A two-dimensional trion with unlike holes: a moment bootstrap for the energy, and which identities to add

Particles 1, 2 and 3 move in the xy plane with masses 10, 20 and 1 and charges 1, 1 and −1, and their centre of mass is at rest. The distances of 1 and 2 from 3 are a and b, and from each other u. Throughout, ∇² stands for Σ∇ᵢ²/mᵢ and ∇f·∇g for Σ∇ᵢf·∇ᵢg/mᵢ, summed over the moving particles. E is the ground-state energy. In units with ħ = 1, in which the Coulomb energy of unit charges at unit distance is 1,
  H = −∇²/2 + V, with V = −1/a − 1/b + 1/u.
A large variational calculation gives E ≈ −2.29484 (computed), and the continuum starts at −40/21. The task is to prove a lower bound without a basis set.

The configurations are |a − b| ≤ u ≤ a + b. The cosines of the triangle's angles at 1, 2 and 3 are c₁ = (a² + u² − b²)/(2au), c₂ = (b² + u² − a²)/(2bu) and c = (a² + b² − u²)/(2ab). The lowest state is unique and has no nodes, so it is a function of a, b and u. With Δ = ∇²,
  |∇a|² = 11/10, |∇b|² = 21/20, |∇u|² = 3/20, ∇a·∇b = c, ∇a·∇u = c₁/10, ∇b·∇u = c₂/20, Δa = 11/(10a), Δb = 21/(20b), Δu = 3/(20u).

Let ψ be the lowest state, ⟨X⟩ the mean of X with weight |ψ|², and g = ∇ ln ψ. For any function f, ⟨f(H − E)⟩ = 0, which after integrating by parts reads
  ⟨f|g|²/2 + f(V − E) − Δf/4⟩ = 0.
For any vector field Y, integrating by parts gives
  ⟨Y·g + div Y/2⟩ = 0,
where div(h∇v) = ∇h·∇v + hΔv. Here Y and ∇f must stay bounded near the charges, have no jumps, and grow at most like a power, so that no boundary term is left. The bootstrap keeps a few of these identities, forgets that they come from a wave function, and allows any probability distribution of the configuration and of g that satisfies them. The bound is the lowest energy of any allowed distribution. An identity that this distribution already satisfies can't improve it alone. One that it violates may not either, if other distributions tie with it. To prove a bound, add the identities with multipliers, so that f and Y become sums, and κ multiplies the virial theorem, ⟨|g|²/2 − V′/2⟩ = 0, where V′ is the derivative of V with respect to a dilation, which multiplies each term by its degree in length. Completing the square in g gives
  ⟨f(V − E) − κV′/2 − Δf/4 + div Y/2 − |Y|²/(2(f + κ))⟩ ≤ 0, provided that f ≥ 0 and f + κ ≥ 0.
So if the function in these brackets is nowhere negative with E₀ in place of E, then (E − E₀)⟨f⟩ ≥ 0, and E ≥ E₀. “Proved” means that this was verified rigorously for all configurations by Bernstein subdivision. Proved bounds are rounded down, and the gaps and their percentages come from the bounds and E as printed. Limits are for ε → 0⁺, and a vanishing probability can still add to a mean that is large there. The distributions are rounded, so they meet even the kept identities only to within about 3% of their terms.

Each round scans a list of 28 simple identities for single additions, taking each f with its matching Y. It also looks for groups, by adding all the identities up to some degree and, if they gain, dropping the least useful in turn. It sets aside additions that gain too little, are numerically doubtful, or would bring more than 8 new identities or 20 in all. Of the rest it keeps the one with the largest estimate of ln(old gap/new gap)/(n + 1), even if another has a better bound. Here n is the number of identities added, and the gap is to the computed E. Any other additions shown are picked afterwards, and only if their bounds are worse and don't nearly tie. The tests on the distributions also come afterwards, and play no part in the choice.

Start with (1), (2) and (3):
  (1) f = 1: ⟨|g|²⟩/2 − ⟨1/a⟩ − ⟨1/b⟩ + ⟨1/u⟩ − E = 0.
  (2) Y = ∇a: ⟨∇a·g⟩ + 11⟨1/a⟩/20 = 0.
  (3) Y = ∇b: ⟨∇b·g⟩ + 21⟨1/b⟩/40 = 0.
With f = 1 and Y = 1.82∇a + 1.91∇b, E ≥ −7.3 is proved, which leaves a gap of 5.0 to the computed E.
The allowed distribution with the lowest energy is about this one (computed), which no wave function has:
  probability 1 at a = 1, b = 1/ε + 1, u = 1/ε (particle 2 far away, in line on the same side of 3), with g = −1.82∇a − 1.91∇b
  probability 7.3ε at a = 1 + ε, b = ε, u = 1 (particle 2 at 3, in line on the same side of 3), with g = −1.82∇a − 1.91∇b
  probability 6.1ε at a = ε, b = 1 + ε, u = 1 (particle 1 at 3, in line on the same side of 3), with g = −1.82∇a − 1.91∇b

Round 1. Some of the candidate identities, tested on this distribution with E = −7.3:
  (4) The virial theorem, from ⟨[H, G]⟩ = 0 for the generator G of dilations: ⟨|g|²⟩/2 − ⟨1/a⟩/2 − ⟨1/b⟩/2 + ⟨1/u⟩/2 = 0.
    Here the left side is 7.21 − 3.55 − 3.65 + 0 ≈ 0.01.
  (5) Y = ∇u: ⟨∇u·g⟩ + 3⟨1/u⟩/40 = 0.
    Here the left side is 0.0865 + 0 ≈ 0.0865.
  (6) f = u: ⟨u|g|²⟩/2 − 3⟨1/u⟩/80 + 1 − ⟨u/a⟩ − ⟨u/b⟩ − E⟨u⟩ = 0.
    Here the left side tends to +∞.
  (7) Y = u∇a: ⟨u∇a·g⟩ + 11⟨u/a⟩/20 + ⟨c₁⟩/20 = 0.
    Here the left side tends to −∞.
  (8) f = b: ⟨b|g|²⟩/2 − 21⟨1/b⟩/80 − 1 − ⟨b/a⟩ + ⟨b/u⟩ − E⟨b⟩ = 0.
    Here the left side tends to +∞.
  (9) Y = a∇b: ⟨a∇b·g⟩ + 21⟨a/b⟩/40 + ⟨c⟩/2 = 0.
    Here the left side is −3.83 + 3.83 + 0.50 ≈ 0.50.
  (10) Y = u∇b: ⟨u∇b·g⟩ + 21⟨u/b⟩/40 + ⟨c₂⟩/40 = 0.
    Here the left side tends to −∞.
  (11) Y = a∇a: ⟨a∇a·g⟩ + 11/10 = 0.
    Here the left side is −3.91 + 1.10 ≈ −2.81.
Adding identities to those kept so far would give (computed):
  (4): no gain (meaning under about 1% of what is left to gain)
  (5): no gain
  (6), (7) and (10): no gain
  (6), (7), (8), (9) and (11): E ≥ −3.3
Keep (6), (7), (8), (9) and (11). Leaving one of them out would give, for example (computed):
  (6), (7), (8) and (9) alone: no gain
With f = 1 + 1.32b + 4.696u and Y = (2.75 − 8.1a + 10.94u)∇a + (2.6 + 9a)∇b, E ≥ −3.32 is proved, which leaves a gap of 1.0.
The allowed distribution with the lowest energy is about this one (computed), which no wave function has:
  probability 0.501 at a = 0.148, b = 0.537, u = 0.389 (in line on the same side of 3), with g = −1.64∇a − 1.11∇b
  probability 0.48 at a = 0.47, b = 0.119, u = 0.451 (74° apart as seen from 3), with g = −1.18∇a − 2.09∇b
  probability 0.019 at a = 1.42, b = 0.12, u = 1.3 (in line on the same side of 3), with g = −0.753∇a − 2.12∇b
  probability 0.78ε² at a = ε, b = 1/ε + ε, u = 1/ε (particle 1 at 3, particle 2 far away, in line on the same side of 3), with g = −1.82∇a
  probability 0.28ε² at a = 1/ε², b = 1/ε² + 1/ε, u = 1/ε (both far away, in line on the same side of 3), with g = 6.14∇a − 6.82∇b
  probability 0.14ε² at a = 1/ε² + 1/ε, b = 1/ε, u = 1/ε² (both far away, in line on the same side of 3), with g = −0.605∇a − 1.92∇b

Round 2. Some of the candidate identities, tested on this distribution with E = −3.32:
  (12) f = a: ⟨a|g|²⟩/2 − 11⟨1/a⟩/40 − 1 − ⟨a/b⟩ + ⟨a/u⟩ − E⟨a⟩ = 0.
    Here the left side is 2.64 − 1.22 − 1.00 − 2.26 + 0.71 + 2.48 ≈ 1.35.
  (5) as above.
    Here the left side is 0.002 + 0.178 ≈ 0.180.
  (10) as above.
    Here the left side is −1.53 + 1.25 + 0.01 ≈ −0.27.
  (13) Y = u∇u: ⟨u∇u·g⟩ + 3/20 = 0.
    Here the left side is 0.003 + 0.150 ≈ 0.153.
  (14) Y = b∇a: ⟨b∇a·g⟩ + 11⟨b/a⟩/20 + ⟨c⟩/2 = 0.
    Here the left side is −0.92 + 1.50 + 0.33 ≈ 0.91.
  (4) as above.
    Here the left side is 3.86 − 2.21 − 2.56 + 1.18 ≈ 0.27.
  (15) Y = b∇b: ⟨b∇b·g⟩ + 21/20 = 0.
    Here the left side is −1.19 + 1.05 ≈ −0.14.
Adding identities to those kept so far would give (computed):
  (12): E ≥ −3.20
  (4): E ≥ −3.27
  (5), (10), (13), (14) and (15): E ≥ −2.57
Keep (5), (10), (13), (14) and (15). Leaving one of them out would give, for example (computed):
  (5), (10), (13) and (14) alone: E ≥ −2.83
  (5), (10), (13) and (15) alone: E ≥ −3.05
With f = 1 + 0.02b + 3.77u and Y = (2 − 3.2a + 3.3b + 3.6u)∇a + (2.2 + 3.2a − 3.3b + 4u)∇b + (10u − 4.5)∇u, E ≥ −2.59 is proved, which leaves a gap of 0.30.

Round 3. Some of the candidate identities:
  (16) Y = b∇u: ⟨b∇u·g⟩ + 3⟨b/u⟩/40 + ⟨c₂⟩/40 = 0.
  (17) f = b²: ⟨b²|g|²⟩/2 − 21/20 − ⟨b²/a⟩ + ⟨b²/u⟩ − ⟨b⟩ − E⟨b²⟩ = 0.
  (18) Y = b²∇a: ⟨b²∇a·g⟩ + 11⟨b²/a⟩/20 + ⟨bc⟩ = 0.
  (19) f = au: ⟨au|g|²⟩/2 − 3⟨a/u⟩/80 − 11⟨u/a⟩/40 + ⟨a⟩ − ⟨au/b⟩ − ⟨u⟩ − ⟨c₁⟩/20 − E⟨au⟩ = 0.
  (20) Y = au∇b: ⟨au∇b·g⟩ + 21⟨au/b⟩/40 + ⟨ac₂⟩/40 + ⟨uc⟩/2 = 0.
Adding identities to those kept so far would give (computed):
  (4): no gain
  (16): E ≥ −2.568
  (17), (18), (19) and (20): E ≥ −2.457
Keep (17), (18), (19) and (20). With f = 1 − 0.12b + 2.74u + 0.44au + 0.65b² and Y = (1.82 − 1.96a + 3b + 2.2u + 1.3b²)∇a + (1.893 + 2.2a − 2b + 3u + 0.9au)∇b + (11u − 6.1)∇u, E ≥ −2.461 is proved, which leaves a gap of 0.17.
One more round was tried, but did not end in a better proved bound.

With 17 identities, the gap is 3.3% of the first one, and 43% of the binding energy.